Anisotropic two-photon Rabi model with a Kerr term: lowest level of a sector

A doublet (σz = ±1, σ₊ = σ₋† = |↑⟩⟨↓|) couples to an untruncated oscillator a. In units of a's quantum,
H = a†a + 0.1σz + 0.1a†²a² + 0.3(a²σ₊ + a†²σ₋) + 0.6(a†²σ₊ + a²σ₋).
Enclose the lowest energy E among the states that H connects to |0,↓⟩ (no quanta).

Bounds are rounded outwards (lower ones down, upper ones up). Gaps, misses and percentage errors come from the printed numbers.

a²σ₊ annihilates |0,↓⟩, and a†²σ₊ and a†²σ₋ alternately generate |0,↓⟩, |2,↑⟩, |4,↓⟩, |6,↑⟩, |8,↓⟩, …. In this chain d(n) = ⟨n|H|n⟩ and β(n) = ⟨n−1|H|n⟩², counting sites from 0.
|4j,↓⟩: d(2j) = 4j − 0.1 + 0.1(4j)(4j−1) = 1.6j² + 3.6j − 0.1, β(2j) = 0.09(4j)(4j−1).
|4j+2,↑⟩: d(2j+1) = (4j+2) + 0.1 + 0.1(4j+2)(4j+1) = 1.6j² + 5.2j + 2.3, β(2j+1) = 0.36(4j+2)(4j+1).
Thus d = −0.1, 2.3, 5.1, 9.1, 13.5, 19.1, 25.1, 32.3, … and β = 0, 0.72, 1.08, 10.8, 5.04, 32.4, 11.88, 65.52, ….

For any weight q > 0, a link can lower the energy by at most qψ(n)² + (β/q)ψ(n−1)², by a completed square. So H ≥ diag R, with R(n) = d(n) − q(n) − β(n+1)/q(n+1) and q(0) = 0. The weights q(2j) = 4j and q(2j+1) = 1.2(4j+2) give
R(2j) = 1.6j² + 3.6j − 0.1 − 4j − 0.3(4j+1) = 1.6j² − 1.6j − 0.4,
R(2j+1) = 1.6j² + 5.2j + 2.3 − 1.2(4j+2) − 0.09(4j+3) = 1.6j² + 0.04j − 0.37.
So R = −0.4, −0.37, −0.4, 1.27, 2.8, … and E ≥ R(0) = −0.4.

Now keep sites 0 to 4 exact. For the tail, q(2j) = 1.25(4j) and q(2j+1) = 1.25(4j+2) give
R(2j) = 1.6j² + 3.6j − 0.1 − 1.25(4j) − 0.288(4j+1) = 1.6j² − 2.552j − 0.388,
R(2j+1) = 1.6j² + 5.2j + 2.3 − 1.25(4j+2) − 0.072(4j+3) = 1.6j² − 0.088j − 0.416.
Beyond site 4, R(n) ≥ R(5) = 5.808 ≥ x = −0.3948, so there the pivots of H − x, eliminated inwards by p(n) = d(n) − x − β(n+1)/p(n+1), are at least q(n). From q(5) = 12.5, rounding down:
p(4): 13.8948 − 32.4/12.5 → 11.3028
p(3): 9.4948 − 5.04/11.3028 → 9.0488
p(2): 5.4948 − 10.8/9.0488 → 4.3012
p(1): 2.6948 − 1.08/4.3012 → 2.4437
p(0): 0.2948 − 0.72/2.4437 → 0.0001
All are positive, so E ≥ −0.3948. The state ψ = (200, −69, 17, −6, 1) has Σψ² = 45087 and Σdψ² = −4000 + 10950.3 + 1473.9 + 327.6 + 13.5 = 8765.3, and the links subtract 2(13800√0.72 + 1173√1.08 + 102√10.8 + 6√5.04) ≥ 26554.7, so ⟨H⟩ ≤ (8765.3 − 26554.7)/45087 ≤ −0.3945.

The coupling lowers the level by S = d(0) − E ≈ 0.295. Each row is a separate certificate, whose pivots keep more digits than the worked ones.
last site kept | lower (pivots) | upper (chain cut there) | gap/S | time
1 | −1.34 (tail) | −0.36 | 3.3 | 3 ms
2 | −0.3963 | −0.3889 | 0.025 | 4 ms
3 | −0.39471 | −0.39430 | 0.0014 | 5 ms
4 | −0.394653 | −0.394585 | 2.3e-4 | 4 ms
6 | −0.39462623 | −0.39462602 | 7.1e-7 | 4 ms
7 | −0.3946261272 | −0.3946261234 | 1.3e-8 | 4 ms
(tail): set by the least R further out.

The bound −0.4 misses by 1.8% of S, of which 87% is ⟨R⟩ − R(0) and 13% the dropped squares. Uncertified, ⟨a†a⟩ ≈ 0.244 and ⟨σz⟩ ≈ −0.785.

Second-order perturbation theory about site 0 gives −0.1 − 0.72/2.4 ≈ −0.4000, which is too low by 1.8% of S. Fourth order adds (0.72/2.4²)(0.72/2.4 − 1.08/5.2) ≈ 0.0115, and the sum, −0.3885, is too high by 2.1% of S. Without the odd links (rotating-wave approximation) the lowest level is the unpaired |0,↓⟩, at −0.1, which is too high by 100% of S.

With the couplings scaled by λ, new round weights, and the miss and S taken from each row's upper bound:
λ | bound from the least R | E | its miss/S
0.25 | −0.1187500 | [−0.1187065, −0.1187064] | 0.23%
0.5 | −0.175000 | [−0.174376, −0.174375] | 0.84%
1.5 | −0.950 | [−0.798, −0.797] | 22%
2 | −3.05 | [−1.81, −1.80] | 74%
3 | −9.81 | [−7.43, −7.42] | 33%